Raising a lower bound with cutting planes, one fixed square at a time: 6 electrons in 6 orbitals of the molecule SC1C=NO1 with its C2–H7 bond stretched to 2.10 Å

The molecule C₂H₃NOS (SMILES SC1C=NO1, with its heavy atoms numbered from the left), with its C2–H7 bond stretched from 1.09 to 2.10 Å. Bond lengths in Å: C2–C3 1.49; C3–N 1.29. We keep 6 electrons in 6 delocalized RHF/6-31G orbitals, named by their main parts, and freeze the other 40. Filled in the mean field: 1 = σ(C2–C3), 2 = σ(C2–H7) + π(C3–N), 3 = σ(C2–H7) − π(C3–N). Empty: 4 = π*(C3–N) + σ*(C2–H7), 5 = π*(C3–N) − σ*(C2–H7), 6 = σ*(C2–C3).

Let a_p and b_p remove an up and a down electron from orbital p, and E_pq = a_p†a_q + b_p†b_q. Then H = Σ h_pq E_pq + ½ Σ (pq|rs) (E_pq E_rs − δ_qr E_ps) is defined by these rounded integrals, with h_pq = h_qp and (pq|rs) = (qp|rs) = (rs|pq). Any others are set to zero. That can drop small repulsion integrals. With that and the rounding, this H is only a model of the active space. Energies are in millihartree.
h11 = −2983, h22 = −2217, h33 = −1941, h44 = −1810, h55 = −1880, h66 = −1974, h12 = 15, h13 = 58, h14 = −35, h15 = −3, h16 = −13, h23 = 19, h24 = −217, h25 = −72, h26 = −22, h34 = −248, h35 = 168, h36 = −39, h45 = −15, h46 = −50, h56 = 32
(11|11) = 702, (11|22) = 399, (11|33) = 328, (11|44) = 347, (11|55) = 415, (11|66) = 633, (22|22) = 400, (22|33) = 302, (22|44) = 298, (22|55) = 412, (22|66) = 397, (33|33) = 366, (33|44) = 378, (33|55) = 305, (33|66) = 324, (44|44) = 416, (44|55) = 303, (44|66) = 340, (55|55) = 446, (55|66) = 422, (66|66) = 623
(12|12) = 30, (13|13) = 15, (14|14) = 24, (15|15) = 18, (16|16) = 148, (23|23) = 93, (24|24) = 59, (25|25) = 100, (26|26) = 17, (34|34) = 123, (35|35) = 58, (36|36) = 15, (45|45) = 83, (46|46) = 16, (56|56) = 23
(11|12) = −16, (11|13) = −32, (11|16) = 16, (11|24) = 94, (11|25) = 45, (11|34) = 85, (11|35) = −76, (11|36) = 17, (11|46) = 23, (22|16) = −36, (22|23) = −62, (22|24) = 15, (22|34) = 59, (22|45) = 57, (33|12) = 15, (33|14) = 15, (33|16) = 30, (33|23) = 46, (33|25) = −21, (33|45) = −43, (44|16) = 43, (44|23) = 61, (44|25) = −16, (44|34) = −27, (44|45) = −62, (55|13) = −17, (55|16) = −45, (55|23) = −72, (55|24) = 17, (55|34) = 70, (55|45) = 67, (66|12) = −19, (66|13) = −31, (66|24) = 90, (66|25) = 47, (66|34) = 86, (66|35) = −77
(12|14) = 23, (12|56) = −20, (13|16) = 18, (13|23) = 18, (13|45) = −17, (14|16) = 19, (14|45) = −15, (14|56) = −15, (16|23) = 51, (16|25) = −54, (16|26) = −15, (16|34) = 28, (16|36) = −22, (16|45) = −59, (23|24) = 21, (23|34) = −35, (23|35) = −32, (23|45) = −83, (24|25) = 34, (24|34) = 40, (24|35) = −55, (24|45) = −20, (25|34) = −45, (25|35) = −41, (34|35) = −25, (34|45) = 28, (35|45) = 31

E₀ is the lowest energy of this finite-basis H for 6 electrons with total spin 0. ⟨H⟩ is linear in the moments γ_pq = ⟨E_pq⟩ and Γ(pq|rs) = ⟨E_pq E_rs⟩ − δ_qr γ_ps, the spin-free one- and two-electron reduced density matrices (RDMs). As H is real, we can take the state to be real, with γ_pq = γ_qp and Γ(pq|rs) = Γ(rs|pq) = Γ(qp|sr). Minimizing ⟨H⟩ over all values of the moments that meet a chosen set of necessary conditions is a semidefinite program, and gives a lower bound (the variational 2-RDM method, or bootstrap).

Our operators are the excitations E_pq, the triplet excitations M_pq = √6 b_p†a_q, the singlet pairs S_pq = b_q a_p + b_p a_q, the triplet pairs T_pq = √6 a_q a_p, the hole pairs S† and T†, and c_p = √2 a_p and c†. The square roots only clear fractions. Averaging a state over all directions of its spin leaves γ and Γ unchanged, so we always do so, for trial states too. Then γ and Γ determine the averages of our operators' products. Normal ordering gives
⟨E_pq†E_rs⟩ = δ_pr γ_qs + Γ(qp|rs)
⟨M_pq†M_rs⟩ = 3δ_pr γ_qs − Γ(qp|rs) − 2Γ(qs|rp)
⟨S_pq†S_rs⟩ = Γ(pr|qs) + Γ(ps|qr)
For holes, add 2δ_pq w_rs + 2δ_rs w_pq − δ_ps w_rq − δ_rq w_ps to each Γ(pq|rs), where w = δ − γ.

The N-representability conditions that we impose are:
- Sum rules, two for the number of electrons and one for the total spin: Σ γ_pp = 6, Σ_r Γ(pq|rr) = 5γ_pq and Σ_r Γ(pr|rq) = −γ_pq.
- Box bounds: 0 ≤ γ_pp ≤ 2, 0 ≤ Γ(pp|qq) ≤ 4, and any other γ is within ±1 and Γ within ±2.
- ⟨A†A⟩ ≥ 0 for each single operator A above.
- The square O†O has ⟨O†O⟩ ≥ 0 for every real combination O of the operators in a chosen basis, so that their moment matrix ⟨A†B⟩ is positive semidefinite. It has a block for each type of operator, and the constant 1 counts as type E. Complete blocks give the P (S, T), Q (S†, T†) and G (E, M) conditions.

This H is small enough to diagonalize, so we do that first. To make a trial state, we take the main kets of the exact lowest state, and optimize and round their amplitudes. This trial state, which we don't normalize, gives an upper bound. In its kets, pq creates the singlet pair a_p†b_q† + a_q†b_p†, and pp creates a_p†b_p†.
ψ = 100|11 22 33⟩ − 28|11 22 44⟩ − 12|11 33 55⟩ − 10|11 23 45⟩ − 8|11 33 44⟩ + 7|11 23 44⟩ − 7|22 33 66⟩ − 6|11 22 55⟩ + 6|11 44 55⟩ − 5|11 22 34⟩ + 5|11 22 45⟩ − 5|11 23 55⟩ − 4|11 22 35⟩ − 4|11 33 45⟩ + 3|11 22 36⟩ + 3|11 26 33⟩ − 2|11 25 34⟩ + 2|16 25 33⟩ + 2|22 44 66⟩ − |13 22 66⟩ − |16 22 34⟩ − |16 25 44⟩ − |22 33 46⟩ + |23 45 66⟩
Its energy is U ≈ −9084.753, and its correlation energy, counted from its first ket, is 111. The orbitals hold 1.99, 1.91, 1.80, 0.21, 0.09 and 0.02 electrons, each rounded separately. By the gap we mean U minus the lower bound, and by a gain or loss a rise or fall of the lower bound. We also solve with complete blocks beforehand, and use that bound and E₀ to judge our progress and decide when to stop.

We start with an empty basis. The bound is then −24451.

Instead of enlarging the basis, we now add cutting planes: single conditions ⟨O†O⟩ ≥ 0, in which O has up to 4 terms with fixed coefficients. The problem is then a linear program. The most violated cut on a few operators is the lowest eigenvector of their moment matrix at the minimizer. We also try 1 − θ times that matrix plus θ times the trial state's, which favours an O that nearly annihilates ψ. The eigenvectors are scaled and rounded to integers.

If the square averages to −v at the minimizer and to s in ψ, then moving the minimizer a fraction v/(v + s) of the way to ψ satisfies the cut. So its gain has the ceiling gap × v/(v + s). At each step we search all the operators, in the basis or not, for small sets that give a violated cut, and shortlist up to ten by cheap estimates that use ψ. We make their cuts for θ = 0, 0.5, 0.8 and 0.95, and discard any that the minimizer satisfies. We try the rest by solving again, and keep the best. Those that we show or work through are picked afterwards: the winner, and a random sample that favours cuts from the same set. Choices are made before rounding, and ties or very near ties are broken arbitrarily. Gains, losses and computed bounds follow from the rounded gaps, so a very small gain or loss shows as zero. Moments, matrix entries, weights and other diagnostics are each rounded from unrounded values, so they can disagree in the last digits, or show as zero when small. Numbers are computed in floating point unless they are called proved. Proved bounds are rounded outwards, and the windows between them come from the printed numbers. By the minimizer we mean the optimal moments, taken near their analytic centre if they aren't unique.

The dual solution is a certificate: it writes ⟨H⟩ as the bound plus nonnegative terms, such as weighted squares. A term's slack is its value in ψ, so the slacks add up to the gap and show where the bound, or ψ, falls short. In a tight certificate, an operator's square can therefore have a large weight only if the operator nearly annihilates ψ. A certificate's split into squares isn't unique, so squares that we quote in different places can come from different splits.

Step 1. The gap is 15366. We try 13 cuts, and show 6.
Terms with most slack, taking at most one from each block: 166(2 − Γ(23|54)) has 322; 166(2 − Γ(23|45)) has 315; 153(2 − Γ(34|44)) has 303.
The minimizer has Γ(33|34) = 2 (−0.08 in ψ; coefficient 0 in ⟨H⟩) and Γ(23|43) = 2 (0.00 in ψ; coefficient −70 in ⟨H⟩, counting every term with this moment). For A = S24, B = S33, C = S34 and D = S35,
⟨A†A⟩ = Γ(22|44) + Γ(24|42) = 0
⟨A†B⟩ = 2Γ(23|43) = 4, ⟨B†B⟩ = 2Γ(33|33) = 4
⟨A†C⟩ = Γ(23|44) + Γ(24|43) = −4, ⟨B†C⟩ = 2Γ(33|34) = 4, ⟨C†C⟩ = Γ(33|44) + Γ(34|43) = 0
⟨A†D⟩ = Γ(23|45) + Γ(25|43) = 4, ⟨B†D⟩ = 2Γ(33|35) = −3.54, ⟨C†D⟩ = Γ(33|45) + Γ(34|53) = 4, ⟨D†D⟩ = Γ(33|55) + Γ(35|53) = 0
In ψ, these entries are 0.175; 0, 3.49; −0.04, −0.17, 0.037; 0.072, −0.135, 0.01, 0.06.
θ | O | ⟨O†O⟩ | in ψ | ceiling | gain
0 | A − B + C − D | −43 | 3.6 | 14179 | 803
0.8 | 2A + 2C − 2D − B | −138 | 3.7 | 14965 | 1159
0.95 | A + C − D | −24 | <0.1 | 15366 | 880
0.5 | M31 − M33 − M34 | −45 | 1.4 | 14902 | 247
0.8 | S23† + S24† − S35† − S45† | −43 | 1.4 | 14881 | 1015
0.95 | S24† + S25† − S35† | −27 | <0.1 | 15366 | 925
We keep the square of 2 S24 + 2 S34 − 2 S35 − S33. Since S35 takes an electron from the nearly empty orbital 5, it nearly annihilates ψ, and its square averages to only 0.063 there.

Step 2. The gap is 14207. We try 10 cuts, and show 7.
The minimizer has Γ(33|34) = 2 (−0.08 in ψ; coefficient 0 in ⟨H⟩) and Γ(13|33) = −2 (0.00 in ψ; coefficient 0 in ⟨H⟩). For A = M31, B = M33 and C = M34,
⟨A†A⟩ = 3γ11 − 2Γ(11|33) − Γ(13|31) = 0
⟨A†B⟩ = 3γ13 − 3Γ(13|33) = 6, ⟨B†B⟩ = 3γ33 − 3Γ(33|33) = 0
⟨A†C⟩ = 3γ14 − Γ(13|34) − 2Γ(14|33) = 7.89, ⟨B†C⟩ = 3γ34 − 3Γ(33|34) = −8.40, ⟨C†C⟩ = 3γ44 − 2Γ(33|44) − Γ(34|43) = 0
In ψ, these entries are 0.61; 0, 0.15; 0, 0.06, 0.51.
θ | O | ⟨O†O⟩ | in ψ | ceiling | gain
0 | A − B − C | −45 | 1.4 | 13778 | 201
0 | E23 + E32 − E45 − E54 | −24 | 0.2 | 14090 | 661
0.8 | S15 − S26 − S46 | −24 | 0.1 | 14148 | 469
0 | S23 − S34 − S45 − S55 | −46 | 1.1 | 13875 | 959
0.5 | S12† + S13† + S14† + S16† | −38 | <0.1 | 14207 | 312
0.8 | 2 S22† − 2 S23† + S45† + S55† | −114 | 2.1 | 13950 | 837
0.5 | S25† − S34† | −8.0 | 0.02 | 14172 | 440
We keep the square of S23 − S34 − S45 − S55. Since S55 takes an electron from the nearly empty orbital 5, it nearly annihilates ψ, and its square averages to only 0.090 there.

Step 3. The gap is 13248. We try 13 cuts, and show 5.
The minimizer has Γ(11|35) = 2 (−0.14 in ψ; coefficient −152 in ⟨H⟩) and Γ(24|53) = 2 (−0.04 in ψ; coefficient −110 in ⟨H⟩). For A = E11, B = E22, C = E24 and D = E35,
⟨A†A⟩ = γ11 + Γ(11|11) = 4
⟨A†B⟩ = Γ(11|22) = 4, ⟨B†B⟩ = γ22 + Γ(22|22) = 4
⟨A†C⟩ = Γ(11|24) = −2, ⟨B†C⟩ = γ24 + Γ(22|24) = 2.80, ⟨C†C⟩ = γ44 + Γ(24|42) = 0
⟨A†D⟩ = Γ(11|35) = 2, ⟨B†D⟩ = Γ(22|35) = −2, ⟨C†D⟩ = Γ(24|53) = 2, ⟨D†D⟩ = γ55 + Γ(35|53) = 0
In ψ, these entries are 3.97; 3.80, 3.77; 0.00, 0.00, 0.05; −0.14, −0.14, −0.04, 0.05.
θ | O | ⟨O†O⟩ | in ψ | ceiling | gain
0 | A − B + C − D | −22 | 0.3 | 13070 | 662
0.95 | M23 + M45 | −12 | 0.3 | 12925 | 330
0 | M24 + M35 | −12 | <0.1 | 13248 | 498
0 | S15 − S26 − S46 | −24 | 0.1 | 13193 | 345
0.8 | S23 + S24 − S35 − S45 | −43 | 1.2 | 12888 | 570
We keep the square of E11 − E22 + E24 − E35. To see why E22 and E11 go together, note that E22|11 22 33⟩ = E11|11 22 33⟩. So this ket of ψ is annihilated by E22 − E11. Its square averages to 0.16 in ψ, against 3.8 for E22 alone.

Step 4. The gap is 12586. We try 12 cuts, and show 7.
The minimizer has Γ(25|53) = 2 (−0.02 in ψ; coefficient −82 in ⟨H⟩) and Γ(23|55) = 2 (0.03 in ψ; coefficient −144 in ⟨H⟩). For A = S25 and B = S35,
⟨A†A⟩ = Γ(22|55) + Γ(25|52) = 0
⟨A†B⟩ = Γ(23|55) + Γ(25|53) = 4, ⟨B†B⟩ = Γ(33|55) + Γ(35|53) = 0
In ψ, these entries are 0.03; 0.01, 0.06.
θ | O | ⟨O†O⟩ | in ψ | ceiling | gain
0 | A − B | −8.0 | 0.07 | 12477 | 328
0.5 | M25 + M35 + M43 + M44 | −63 | 3.5 | 11924 | 377
0.5 | M31 − M33 − M34 | −45 | 1.4 | 12206 | 203
0.5 | S23 + S24 − S35 − S45 | −44 | 1.2 | 12252 | 562
0.5 | S24 + S25 − S35 − S44 | −46 | 0.4 | 12478 | 550
0 | S24† + S25† − S35† | −26 | <0.1 | 12586 | 606
0.95 | 4 S24† + 4 S25† − 3 S35† − S44† | −431 | 3.8 | 12476 | 806
We keep the square of 4 S24† + 4 S25† − 3 S35† − S44†.

Step 5. The gap is 11780. We try 15 cuts, and show 5.
The minimizer has Γ(23|33) = −2 (0.01 in ψ; coefficient 92 in ⟨H⟩) and Γ(24|53) = 2 (−0.04 in ψ; coefficient −110 in ⟨H⟩). For A = M32, B = M33 and C = M54,
⟨A†A⟩ = 3γ22 − 2Γ(22|33) − Γ(23|32) = 0
⟨A†B⟩ = 3γ23 − 3Γ(23|33) = 8.40, ⟨B†B⟩ = 3γ33 − 3Γ(33|33) = 0
⟨A†C⟩ = −Γ(23|54) − 2Γ(24|53) = −6, ⟨B†C⟩ = −Γ(33|45) − 2Γ(34|53) = 3, ⟨C†C⟩ = 3γ44 − 2Γ(44|55) − Γ(45|54) = 1
In ψ, these entries are 0.47; −0.13, 0.15; 0.01, 0.00, 0.50.
θ | O | ⟨O†O⟩ | in ψ | ceiling | gain
0 | A − B + C | −34 | 1.4 | 11314 | 232
0.8 | M11 + M13 − M16 | −42 | 0.1 | 11752 | 281
0 | M32 − M33 − M42 + M54 | −64 | 6.3 | 10724 | 217
0 | S12 + S15 − S26 − S56 | −34 | 1.9 | 11157 | 365
0 | S23† + S33† − S34† + S44† | −54 | 1.4 | 11482 | 774
We keep the square of S23† + S33† − S34† + S44†.

Step 6. The gap is 11006. We try 16 cuts, and show 6.
Terms with most slack: 166(2 − Γ(23|54)) has 322; 148(2 + Γ(16|16)) has 276.
The minimizer has Γ(23|23) = −2 (0.04 in ψ; coefficient 93 in ⟨H⟩) and Γ(45|45) = −2 (0.03 in ψ; coefficient 83 in ⟨H⟩). For A = S22†, B = S33†, C = S44† and D = S55†,
⟨A†A⟩ = 4 − 4γ22 + 2Γ(22|22) = 0
⟨A†B⟩ = 2Γ(23|23) = −4, ⟨B†B⟩ = 4 − 4γ33 + 2Γ(33|33) = 0
⟨A†C⟩ = 2Γ(24|24) = −4, ⟨B†C⟩ = 2Γ(34|34) = −4, ⟨C†C⟩ = 4 − 4γ44 + 2Γ(44|44) = 4
⟨A†D⟩ = 2Γ(25|25) = −4, ⟨B†D⟩ = 2Γ(35|35) = −4, ⟨C†D⟩ = 2Γ(45|45) = −4, ⟨D†D⟩ = 4 − 4γ55 + 2Γ(55|55) = 4
In ψ, these entries are 0.09; 0.087, 0.31; −0.28, −0.98, 3.50; −0.46, −0.22, 0.07, 3.75.
θ | O | ⟨O†O⟩ | in ψ | ceiling | gain
0 | A + B + C + D | −40 | 4.1 | 9983 | 515
0.5 | 2A + 2B + C + D | −96 | 1.9 | 10792 | 537
0.95 | 3A + 3B + C + D | −168 | 0.9 | 10947 | 451
0.95 | M11 + M13 − M16 | −42 | 0.1 | 10980 | 281
0.5 | M24 + M35 | −12 | <0.1 | 11006 | 302
0.5 | M24 + M35 − M45 + M54 | −69 | 0.9 | 10864 | 417
We keep the square of 2 S22† + 2 S33† + S44† + S55†. Note that S33†|11 22 44⟩ = S44†|11 22 33⟩. These kets have amplitudes −28 and 100 in ψ, so they cancel in S33† + 0.28 S44†. Its square averages to 0.036 in ψ, against 0.31 for S33† alone.

Step 7. The gap is 10469. We try 10 cuts, and show 6.
The minimizer has Γ(22|23) = 2 (−0.04 in ψ; coefficient −124 in ⟨H⟩) and Γ(24|25) = −2 (−0.07 in ψ; coefficient 68 in ⟨H⟩). For A = S22†, B = S23† and C = S45†,
⟨A†A⟩ = 4 − 4γ22 + 2Γ(22|22) = 0
⟨A†B⟩ = −2γ23 + 2Γ(22|23) = 5.60, ⟨B†B⟩ = 2 − γ22 − γ33 + Γ(22|33) + Γ(23|32) = 0
⟨A†C⟩ = 2Γ(24|25) = −4, ⟨B†C⟩ = Γ(24|35) + Γ(25|34) = 4, ⟨C†C⟩ = 2 − γ44 − γ55 + Γ(44|55) + Γ(45|54) = 2
In ψ, these entries are 0.09; −0.03, 0.09; −0.15, 0.33, 1.78.
θ | O | ⟨O†O⟩ | in ψ | ceiling | gain
0 | A − B + C | −25 | 1.1 | 10028 | 363
0.8 | 2A − 2B + C | −75 | 0.8 | 10359 | 450
0.95 | M11 + M13 − M16 | −42 | 0.1 | 10444 | 281
0.5 | M22 + M23 + M32 + M35 | −71 | 0.9 | 10338 | 418
0.5 | M24 + M35 − M45 + M54 | −72 | 0.9 | 10340 | 412
0.8 | S22† − S23† − S33† + S45† | −46 | 1.0 | 10246 | 367
We keep the square of 2 S22† − 2 S23† + S45†.

Step 8. The gap is 10019. We try 12 cuts, and show 6.
The minimizer has Γ(23|54) = 2 (0.06 in ψ; coefficient −166 in ⟨H⟩). For A = E23 and B = E45,
⟨A†A⟩ = γ33 + Γ(23|32) = 0
⟨A†B⟩ = Γ(23|54) = 2, ⟨B†B⟩ = γ55 + Γ(45|54) = 0
In ψ, these entries are 0.12; 0.06, 0.11.
θ | O | ⟨O†O⟩ | in ψ | ceiling | gain
0 | A − B | −4.0 | 0.11 | 9751 | 299
0.5 | E31 + E32 − E54 − E55 | −27 | 0.6 | 9801 | 370
0 | E32 − E54 − E55 | −14 | 0.4 | 9741 | 383
0.8 | M11 + M13 − M16 | −42 | 0.1 | 9995 | 281
0.95 | 4 S26 + 4 S56 − 3 S15 − S12 | −326 | 2.8 | 9934 | 304
0 | S25 − S34 + S44 − S45 | −48 | 0.5 | 9916 | 375
We keep the square of E32 − E54 − E55.

Step 9. The gap is 9636. We try 10 cuts, and show 3.
The minimizer has Γ(13|16) = −2 (0.00 in ψ; coefficient 36 in ⟨H⟩) and Γ(16|23) = −2 (0.00 in ψ; coefficient 102 in ⟨H⟩). For A = E16, B = E31, C = E32 and D = E54,
⟨A†A⟩ = γ66 + Γ(16|61) = 0
⟨A†B⟩ = Γ(13|16) = −2, ⟨B†B⟩ = γ11 + Γ(13|31) = 0
⟨A†C⟩ = Γ(16|23) = −2, ⟨B†C⟩ = γ12 + Γ(13|32) = −2.80, ⟨C†C⟩ = γ22 + Γ(23|32) = 0
⟨A†D⟩ = Γ(16|45) = 2, ⟨B†D⟩ = Γ(13|54) = 2, ⟨C†D⟩ = Γ(23|54) = 2, ⟨D†D⟩ = γ44 + Γ(45|54) = 0
In ψ, these entries are 0.01; 0.00, 0.20; 0.00, 0, 0.24; 0, 0, 0.06, 0.23.
θ | O | ⟨O†O⟩ | in ψ | ceiling | gain
0 | A + B + C − D | −26 | 0.6 | 9419 | 443
0.8 | S25 − S34 + S44 − S45 | −48 | 0.5 | 9537 | 418
0.8 | 2 S25† − 2 S34† + S44† − S45† | −105 | 5.1 | 9190 | 341
We keep the square of E16 + E31 + E32 − E54.

Step 10. The gap is 9193. We try 16 cuts, and show 5.
The minimizer has Γ(24|54) = −2 (0.00 in ψ; coefficient −40 in ⟨H⟩) and Γ(24|44) = 2 (0.01 in ψ; coefficient 0 in ⟨H⟩). For A = S24†, B = S25†, C = S34† and D = S44†,
⟨A†A⟩ = 2 − γ22 − γ44 + Γ(22|44) + Γ(24|42) = 0
⟨A†B⟩ = −γ45 + Γ(22|45) + Γ(24|52) = 0, ⟨B†B⟩ = 2 − γ22 − γ55 + Γ(22|55) + Γ(25|52) = 0
⟨A†C⟩ = −γ23 + Γ(23|44) + Γ(24|43) = −5, ⟨B†C⟩ = Γ(23|54) + Γ(24|53) = 4, ⟨C†C⟩ = 2 − γ33 − γ44 + Γ(33|44) + Γ(34|43) = 0
⟨A†D⟩ = −2γ24 + 2Γ(24|44) = 4, ⟨B†D⟩ = 2Γ(24|54) = −4, ⟨C†D⟩ = −2γ34 + 2Γ(34|44) = 5.33, ⟨D†D⟩ = 4 − 4γ44 + 2Γ(44|44) = 4
In ψ, these entries are 0.06; −0.004, 0.033; −0.008, 0.023, 0.034; 0.016, 0.01, 0.176, 3.50.
θ | O | ⟨O†O⟩ | in ψ | ceiling | gain
0 | A − B + C − D | −41 | 3.2 | 8527 | 324
0.8 | 2C + A − B − D | −69 | 2.9 | 8822 | 426
0.95 | 4C + 3A − 3B − D | −303 | 2.8 | 9109 | 360
0.8 | M11 + M13 − M16 | −42 | 0.1 | 9171 | 281
0.95 | 7 S34† − S44† + S45† | −138 | 5.4 | 8847 | 203
We keep the square of 2 S34† + S24† − S25† − S44†.

Step 11. The gap is 8767. We try 15 cuts, and show 8.
The minimizer has Γ(45|45) = −2 (0.03 in ψ; coefficient 83 in ⟨H⟩) and Γ(14|45) = 2 (0.00 in ψ; coefficient −30 in ⟨H⟩). For A = E16, B = E41, C = E45 and D = E54,
⟨A†A⟩ = γ66 + Γ(16|61) = 0
⟨A†B⟩ = Γ(14|16) = −2, ⟨B†B⟩ = γ11 + Γ(14|41) = 2
⟨A†C⟩ = Γ(16|54) = 2, ⟨B†C⟩ = γ15 + Γ(14|45) = 3, ⟨C†C⟩ = γ55 + Γ(45|54) = 0
⟨A†D⟩ = Γ(16|45) = 2, ⟨B†D⟩ = Γ(14|54) = 2, ⟨C†D⟩ = Γ(45|45) = −2, ⟨D†D⟩ = γ44 + Γ(45|54) = 0
In ψ, these entries are 0.014; −0.02, 1.78; 0.00, 0.00, 0.11; 0, 0, 0.033, 0.23.
θ | O | ⟨O†O⟩ | in ψ | ceiling | gain
0 | A + B − C − D | −24 | 2.2 | 8031 | 328
0.8 | 2A − 2C − 2D + B | −74 | 3.4 | 8382 | 510
0.95 | 4A − 3C − 2D + B | −144 | 4.2 | 8519 | 656
0 | E16 − E45 | −4.0 | 0.12 | 8512 | 236
0 | S15 − S26 − S46 − S56 | −37 | 0.1 | 8743 | 320
0.95 | S34 − S44 + S45 − S55 | −48 | 0.6 | 8659 | 351
0 | S12† + S15† − S26† − S56† | −34 | 2.0 | 8280 | 300
0.8 | S15† − S26† | −8.0 | 0.12 | 8637 | 160
We keep the square of 4 E16 − 3 E45 − 2 E54 + E41.

Steps 12 to 26, showing only what we keep:
step | gap | θ | O | ⟨O†O⟩ | in ψ | ceiling | gain
12 | 8111 | 0 | E14 + E21 − E56 − E65 | −24 | 0.2 | 8044 | 332
13 | 7779 | 0.95 | 3 E16 − 3 E25 + E44 − E52 | −86 | 1.3 | 7663 | 448
14 | 7331 | 0 | E16 − E22 + E34 + E61 | −22 | 5.9 | 5781 | 369
15 | 6962 | 0 | S13† + S14† + S16† | −21 | <0.1 | 6962 | 294
16 | 6668 | 0 | S44 − S45 | −6.0 | 0.57 | 6089 | 186
17 | 6482 | 0 | E16 − E36 + E61 | −10 | 1.7 | 5540 | 220
18 | 6262 | 0 | E24 + E32 + E42 − E55 | −22 | 2.0 | 5740 | 235
19 | 6027 | 0.95 | 2 E16 + E23 | −7.1 | 0.18 | 5878 | 179
20 | 5848 | 0.8 | 3 E66 − E53 | −12 | 2.0 | 5013 | 175
21 | 5673 | 0 | M26 − M56 | −12 | <0.1 | 5673 | 158
22 | 5515 | 0.8 | 2 M24 + 2 M45 + M42 | −104 | 7.8 | 5130 | 154
23 | 5361 | 0.95 | 2 E12 + 2 E14 − E11 + E33 | −49 | 0.4 | 5318 | 184
24 | 5177 | 0 | S11† − S13† + S14† + S16† | −42 | <0.1 | 5177 | 150
25 | 5027 | 0 | E23 − E34 − E35 − E45 | −22 | 0.3 | 4959 | 119
26 | 4908 | 0 | S23† + S34† − S35† | −17 | 0.2 | 4851 | 125

With 26 cuts, the bound is −13868 and the gap is 4783. We stop here to keep the program small. These are the cuts' weights in the final certificate, and what each is now worth:
step | gain when added | weight now | loss if removed now
1 | 1159 | 7.2 | 523
2 | 959 | 24 | 877
3 | 662 | 33 | 513
4 | 806 | 3.3 | 1076
5 | 774 | 22 | 1087
6 | 537 | 5.8 | 491
7 | 450 | 8.1 | 512
8 | 383 | 15 | 87
9 | 443 | 18 | 425
10 | 426 | 15 | 749
11 | 656 | 4.9 | 627
12 | 332 | 15 | 290
13 | 448 | 6.0 | 470
14 | 369 | 18 | 340
15 | 294 | 16 | 323
16 | 186 | 33 | 218
17 | 220 | 22 | 193
18 | 235 | 20 | 383
19 | 179 | 25 | 172
20 | 175 | 13 | 139
21 | 158 | 16 | 157
22 | 154 | 1.9 | 174
23 | 184 | 7.5 | 335
24 | 150 | 7.5 | 166
25 | 119 | 15 | 139
26 | 125 | 11 | 125
Putting the cuts' terms into the basis instead (54 more operators), so that the solver can choose the coefficients, leaves a gap of 315.

Completing every block, which gives all of P, Q and G, would leave a gap of 10.46. Adding the T1 and T2 conditions as well, ⟨O†O + OO†⟩ ≥ 0 for every cubic O, would leave 4.99.

The sum-of-squares certificate for the conditions that we chose, rounded to rational numbers and verified in exact arithmetic, proves E₀ ≥ −13868.

With the trial state, we have proved −13868 ≤ E₀ ≤ −9084, a window of 4784, or 43 times ψ's correlation energy. Our earlier diagonalization gave E₀ ≈ −9090, so the lower bound is off by 4778 and the upper by 6.